The Neumann gap of a polyomino of 16 squares

A · · · ·
B C · D ·
E F G H I
J K L M ·
N O P · ·

With ∂ψ/∂n = 0 on the boundary of these 16 unit squares, the continuum −∇² has λ₁ = 0. Bound λ₂. Where does the comparison with a graph lose?

Bounds are rounded outwards (lower ones down, upper ones up). Widths come from the printed bounds.

Let m be the mean of ψ on a square. Over adjacent pairs, Σ(m − m′)² ≤ ∫|∇ψ|², and the variance within the squares is at most ∫|∇ψ|²/π². Adding the variances between and within them gives 1/λ₂ ≤ 1/a + 1/π², where a is the gap of the squares' graph Laplacian.

Dropping BE, EJ, GL, HM, NO and OP leaves a tree. Join every pair of squares by its path. By Cauchy–Schwarz, 16/a is at most the largest total length of the paths through one link.

link | smaller side | sizes | each side's summed distances to it | total length
FK | JKLMNOP | 7, 9 | 9, 16 | 7×9 + 9×9 + 7×16 = 256
FG | DGHI | 4, 12 | 5, 23 | 4×12 + 12×5 + 4×23 = 200
GH | DHI | 3, 13 | 2, 35 | 3×13 + 13×2 + 3×35 = 170
CF | ABC | 3, 13 | 3, 26 | 3×13 + 13×3 + 3×26 = 156
KL | LMP | 3, 13 | 2, 29 | 3×13 + 13×2 + 3×29 = 152
BC | AB | 2, 14 | 1, 39 | 2×14 + 14×1 + 2×39 = 120
JK | JN | 2, 14 | 1, 31 | 2×14 + 14×1 + 2×31 = 104
AB | A | 1, 15 | 0, 53 | 15 + 53 = 68
DH | D | 1, 15 | 0, 49 | 15 + 49 = 64
HI | I | 1, 15 | 0, 49 | 15 + 49 = 64
JN | N | 1, 15 | 0, 45 | 15 + 45 = 60
LM | M | 1, 15 | 0, 43 | 15 + 43 = 58
LP | P | 1, 15 | 0, 43 | 15 + 43 = 58
KO | O | 1, 15 | 0, 33 | 15 + 33 = 48
EF | E | 1, 15 | 0, 31 | 15 + 31 = 46

So a ≥ 1/16 and λ₂ ≥ 0.0621. The full Laplacian has the diagonal (1, 3, 2, 1, 3, 4, 3, 4, 1, 3, 4, 4, 2, 2, 3, 2). With 0.256 taken off it, the pivots are 0.744, 1.40, 1.03, 0.744, 1.53, 0.903, 1.64, 1.79, 0.185, −1.43, 13.1, 3.98, 0.359, 0.755, 0.148, 0.631. Only J's is negative, so a > 0.256 and λ₂ ≥ 0.249. From above, try a bilinear ψ with these corner values:

 23  24   ·   ·   ·   ·
 21  18  14 −22 −21   ·
 15  13   5 −15 −21 −23
 10   7  −1 −10 −18 −24
  6   4  −1  −8 −13   ·
  5   3  −1  −3   ·   ·

Summed from A to P, ∫|∇ψ|² = (118 + 220 + 526 + 160 + 220 + 600 + 1384 + 394 + 118 + 112 + 276 + 394 + 336 + 30 + 124 + 184)/6 = 866, ∫ψ² = (16696 + 10210 + 5884 + 14110 + 4666 + 1596 + 1654 + 9412 + 16696 + 1696 + 318 + 1096 + 5568 + 744 + 118 + 466)/36 = 15155/6 and ∫ψ = −1/4. Without its mean, ψ gives λ₂ ≤ 0.343. On triangles of diameter h, Crouzeix–Raviart elements with Liu's correction, and conforming linear ones, give these lower and upper bounds:

h | edges | lower | upper | width/upper | time
1 | 107 | 0.274 | 0.346 | 21% | 7 ms
1/2 | 406 | 0.293 | 0.321 | 8.7% | 20 ms
1/4 | 1580 | 0.301 | 0.312 | 3.5% | 40 ms
1/8 | 6232 | 0.3041 | 0.3082 | 1.3% | 0.2 s (also bounding λ₃ to λ₆)

Test each step on an accurate normalized trial state, of energy 0.3061 (uncertified). Its Σ(m − m′)² is 0.252, which is 82% of that energy. Its means carry 97.7% of the norm, and their Rayleigh quotient on the graph is 0.258, against a ≈ 0.256. The largest jumps in m are 0.22 at FG, 0.21 at GH, 0.15 at LM and 0.14 at KL.